Critical couplings of the tail 1/r⁷ − 1/r¹⁴ outside a hard core, from Birman–Schwinger traces

In the continuum in three dimensions, H = −∇² − g v(r) (ħ = 1, mass ½), with v(r) = 1/r⁷ − 1/r¹⁴ outside a hard core at r = 1, where the wavefunction vanishes. Bound states with ℓ = 3 appear at couplings g₁ < g₂ < …. Bound the first two from the sums Tₙ = Σⱼ gⱼ⁻ⁿ, then repeat for ℓ = 4 and for ℓ = 5.

Bounds are rounded outwards (lower ones down, upper ones up). Percentages come from the printed numbers.

At zero energy the decaying radial function is f/r⁴, with f″ − 6f′/r = −g v f and f(∞) = 1. It fits the core when the Jost function D(g) = f(1) vanishes. In f = Σ(−g)ⁿfₙ, with f₀ = 1, the step from v fₙ to fₙ₊₁ turns r^(−p) into r^(2−p)/((p − 2)(p + 5)). With D = Σ(−g)ⁿdₙ:

v f₀ = 1/r⁷ − 1/r¹⁴
f₁ = 1/(60r⁵) − 1/(228r¹²)
d₁ = 1/60 − 1/228 = 7/570 ≈ 0.01228070
v f₁ = 1/(60r¹²) − 2/(95r¹⁹) + 1/(228r²⁶)
f₂ = 1/(10200r¹⁰) − 1/(19380r¹⁷) + 1/(169632r²⁴)
d₂ = 1/10200 − 1/19380 + 1/169632 = 3773/72093600 ≈ 0.00005233474
d₃ ≈ 1.138083×10⁻⁷, d₄ ≈ 1.503263×10⁻¹⁰, d₅ ≈ 1.334613×10⁻¹³, d₆ ≈ 8.512977×10⁻¹⁷

Decimals are shown rounded, and later steps use unrounded values. D is the determinant Π(1 − g/gⱼ) of a positive kernel, so T₁ = d₁, T₂ = d₁T₁ − 2d₂, and so on by Newton's identities:

T₂ = 49/324900 − 3773/36046800 = 2107/45659280 ≈ 0.00004614615
T₃ = 14749/26025789600 − 26411/41093352000 + 10129133/29667237336000 ≈ 2.654246×10⁻⁷
T₄ ≈ 3.2596007×10⁻⁹ − 2.4150469×10⁻⁹ + 1.3976457×10⁻⁹ − 6.013051×10⁻¹⁰ ≈ 1.640894×10⁻⁹
T₅ ≈ 1.033341×10⁻¹¹, T₆ ≈ 6.542456×10⁻¹⁴

Positivity means Tₙ^(−1/n) < g₁ < Tₙ₋₁/Tₙ. By Bonferroni's inequalities, the first zero of D cut off at order n is a lower bound for odd n and an upper one for even n. A validated node count gives 157.5641 < g₁ < 157.5642, and brackets give each printed bound's relative error, from the middle of that interval.

n | Tₙ^(−1/n) | Tₙ₋₁/Tₙ | zero at order n
1 | 81 (49%) | none | 81 (49%)
2 | 147 (6.7%) | 267 (69%) | none
3 | 155.6 (1.2%) | 174 (10%) | 138 (12%)
4 | 157.11 (0.29%) | 161.8 (2.7%) | 164.2 (4.2%)
5 | 157.45 (0.072%) | 158.8 (0.78%) | 157.04 (0.33%)
6 | 157.534 (0.019%) | 157.95 (0.24%) | 157.606 (0.027%)

Four traces also define a 2×2 Ritz problem, (T₁ − gT₂)(T₃ − gT₄) = (T₂ − gT₃)², or g² − 1499.415g + 214417.0 = 0. Its roots G₁ ≈ 160.094 and G₂ ≈ 1339.3 give g₁ ≤ 160.1, 1.7 times closer than T₃/T₄, and g₂ ≤ 1340. Taking G₂⁻⁴ ≈ 3.11×10⁻¹³ out of T₄ raises that trace's bound from 157.1194 to g₁ ≥ 157.1268, which removes 1.7% of its error. Taking G₁⁻² ≈ 0.000039017 out of T₂ gives g₂ ≥ 374, which is 24% below the node count's g₂ ≈ 490.37.

For ℓ = 4, the divisor is (p − 2)(p + 7):
v f₀ = 1/r⁷ − 1/r¹⁴
f₁ = 1/(70r⁵) − 1/(252r¹²)
d₁ = 1/70 − 1/252 = 13/1260 ≈ 0.01031746
v f₁ = 1/(70r¹²) − 23/(1260r¹⁹) + 1/(252r²⁶)
f₂ = 1/(13300r¹⁰) − 23/(556920r¹⁷) + 1/(199584r²⁴)
d₂ = 1/13300 − 23/556920 + 1/199584 = 116429/2993047200 ≈ 0.00003889982
d₃ ≈ 7.698392×10⁻⁸, d₄ ≈ 9.419552×10⁻¹¹
T₂ = 169/1587600 − 116429/1496523600 = 52523/1833241410 ≈ 0.00002865035
T₃ = 52523/177683398200 − 116429/290095344000 + 335573987/1453004693712000 ≈ 1.252032×10⁻⁷
T₄ ≈ 1.2917791×10⁻⁹ − 1.1144933×10⁻⁹ + 7.942785×10⁻¹⁰ − 3.767821×10⁻¹⁰ ≈ 5.947822×10⁻¹⁰
Then g² − 1867.957g + 345040.4 = 0, so 202.50 ≤ g₁ ≤ 207.9 and, from T₂, 426 ≤ g₂ ≤ 1661.

For ℓ = 5, the divisor is (p − 2)(p + 9):
v f₀ = 1/r⁷ − 1/r¹⁴
f₁ = 1/(80r⁵) − 1/(276r¹²)
d₁ = 1/80 − 1/276 = 49/5520 ≈ 0.008876812
v f₁ = 1/(80r¹²) − 89/(5520r¹⁹) + 1/(276r²⁶)
f₂ = 1/(16800r¹⁰) − 89/(2627520r¹⁷) + 1/(231840r²⁴)
d₂ = 1/16800 − 89/2627520 + 1/231840 = 1181/39412800 ≈ 0.00002996488
d₃ ≈ 5.434980×10⁻⁸, d₄ ≈ 6.188858×10⁻¹¹
T₂ = 2401/30470400 − 1181/19706400 = 4561/241731840 ≈ 0.00001886802
T₃ = 31927/190622822400 − 8267/31079808000 + 236191493/1448588636352000 ≈ 6.454457×10⁻⁸
T₄ ≈ 5.729500×10⁻¹⁰ − 5.653779×10⁻¹⁰ + 4.824529×10⁻¹⁰ − 2.475543×10⁻¹⁰ ≈ 2.424707×10⁻¹⁰
Then g² − 2285.276g + 530514.2 = 0, so 253.4 ≤ g₁ ≤ 262.3 and, from T₂, 480 ≤ g₂ ≤ 2024.

In these two cases node counts give g₁ ≈ 203.36 and 254.95, and g₂ ≈ 572.02 and 659.47, so g₂/g₁ goes from 3.11 to 2.81 and 2.59. Bargmann's 1/T₁ now falls short of g₁ by 52% and 56%, and T₂^(−1/2) by 8.1% and 9.7%. Since 262.3 < 374, the first ℓ = 5 level binds before the second ℓ = 3 level.